Ground-state energy in 10 dimensions of matter with the Yukawa repulsion exp(−4r)/r

Identical classical particles lie in 10 dimensions at mean density 1, with the pair energy v(r) = exp(−4r)/r. Bound e₀, the infimum of the energy per particle e over all periodic configurations, with any cell and any number of particles in it.

Bounds are rounded outwards (lower ones down, upper ones up). Gaps come from the printed bounds, and shares of the slack are rounded so that they add up.

The potential is a mixture of Gaussians, v = ∫ exp(−τr²) dμ with dμ = exp(−4/τ) dτ/√(πτ). Each is positive and has a positive transform, so it contributes at least the larger of 0 and [(π/τ)⁵ − 1]/2. So split v at τ = π into the narrow part s and the wide part w, with ŵ(k) = ∫₀^π (π/τ)⁵ exp(−π²k²/τ) dμ. Poisson summation gives
e = b + ½ Σ n s(r) + ½ Σ m ŵ(k),
where n is the mean number of partners at distance r, m ≥ 0 is the Bragg intensity at |k| > 0 (1 for each reciprocal vector of a lattice), and transforms use exp(−2πik·x). Both sums are nonnegative, as in Onsager's argument, so e₀ ≥ b = [ŵ(0) − w(0)]/2 ≈ (3.842384 − 0.117685)/2, which rounds down to 1.862349.

Crystals, with both sums taken over all shells and their tails bounded:
crystal | first two r (n) | ½ Σ n s | first two k (m) | ½ Σ m ŵ | e, at most
D₁₀⁺ | 1.414 (180), 1.581 (512) | 0.01219 | 1.414 (180), 1.581 (512) | 0.01506 | 1.88960
D₁₀* | 1.072 (20), 1.516 (180) | 0.0290563 | 1.32 (180), 1.866 (3380) | 0.0285948 | 1.92001
D₁₀ | 1.32 (180), 1.866 (3380) | 0.022253 | 1.072 (20), 1.516 (180) | 0.040413 | 1.92502
A₁₀* | 1.075 (22), 1.442 (110) | 0.03174 | 1.254 (110), 1.774 (1980) | 0.03443 | 1.92852
A₁₀ | 1.254 (110), 1.774 (1980) | 0.02626 | 1.075 (22), 1.442 (110) | 0.04408 | 1.93269
ℤ¹⁰ | 1 (20), 1.414 (180) | 0.053921 | 1 (20), 1.414 (180) | 0.077902 | 1.99418

The sums can't both be small. For any radial Schwartz function g, Σ n g(r) − Σ m ĝ(k) = ĝ(0) − g(0), so g ≤ s and ĝ ≥ −ŵ give Cohn and Kumar's bound e₀ ≥ b + [ĝ(0) − g(0)]/2. One shell, the same in r and k, satisfies this identity for every cubic in x = πr² times e⁻ˣ if 2x² − 21x + 42 = 0 and n = m = eˣ/((2/5)x − 1). The larger root is x = 7.812, so r = 1.5769 and n = 1162. A cubic can thus gain at most (1162/2)(1.567×10⁻⁵ + 1.884×10⁻⁵), which rounds up to 0.0201. With x = πr² and y = πk², the transform takes x, x², x³ times e⁻ˣ to 5 − y, 30 − 12y + y², 210 − 126y + 21y² − y³ times e⁻ʸ. So
g = (−0.02527 + 0.0005193x + 0.003526x² − 0.0003263x³) e⁻ˣ has
ĝ = (0.0145835 − 0.0017175y − 0.0033263y² + 0.0003263y³) e⁻ʸ.
Interval arithmetic proves both inequalities for this pair, which gains 0.01992675: e₀ ≥ 1.8822.

Optimized polynomials, verified in the same way. Gaps are relative to the correlation energy, 0.07159, by which the upper bound undercuts the 1.96119 of uncorrelated particles. The shells (uncertified) are the first with a weight over 0.001 in the relaxed optimum, the cheapest n, m ≥ 0 that obey Poisson's formula to that degree. No configuration need have them.
degree | r (n) | k (m) | lower bound | gap | seconds
3 | 1.577 (1162) | 1.577 (1162) | 1.88239 | 10% | 0.06
7 | 1.521 (723), 2.152 (1.64×10⁴) | 1.521 (723), 2.152 (1.64×10⁴) | 1.88587 | 5.2% | 0.07
11 | 1.509 (649), 2.086 (10338) | 1.509 (649), 2.086 (10338) | 1.88661 | 4.2% | 0.1
19 | 1.505 (626), 2.062 (8640) | 1.505 (626), 2.062 (8640) | 1.88684 | 3.9% | 0.1
31 | 1.505 (624), 2.06 (8465) | 1.505 (624), 2.06 (8465) | 1.88686 | 3.8% | 0.2
So 1.88686 ≤ e₀ ≤ 1.88960.

On the D₁₀⁺ crystal, the slack n (s − g)/2 or m (ŵ + ĝ)/2 of the last g is shared as 30.3% at r = 1.414, 13.6% at r = 1.581, 2.0% at r = 2, 33.8% at k = 1.414, 14.6% at k = 1.581, 2.1% at k = 2 and 3.6% farther out.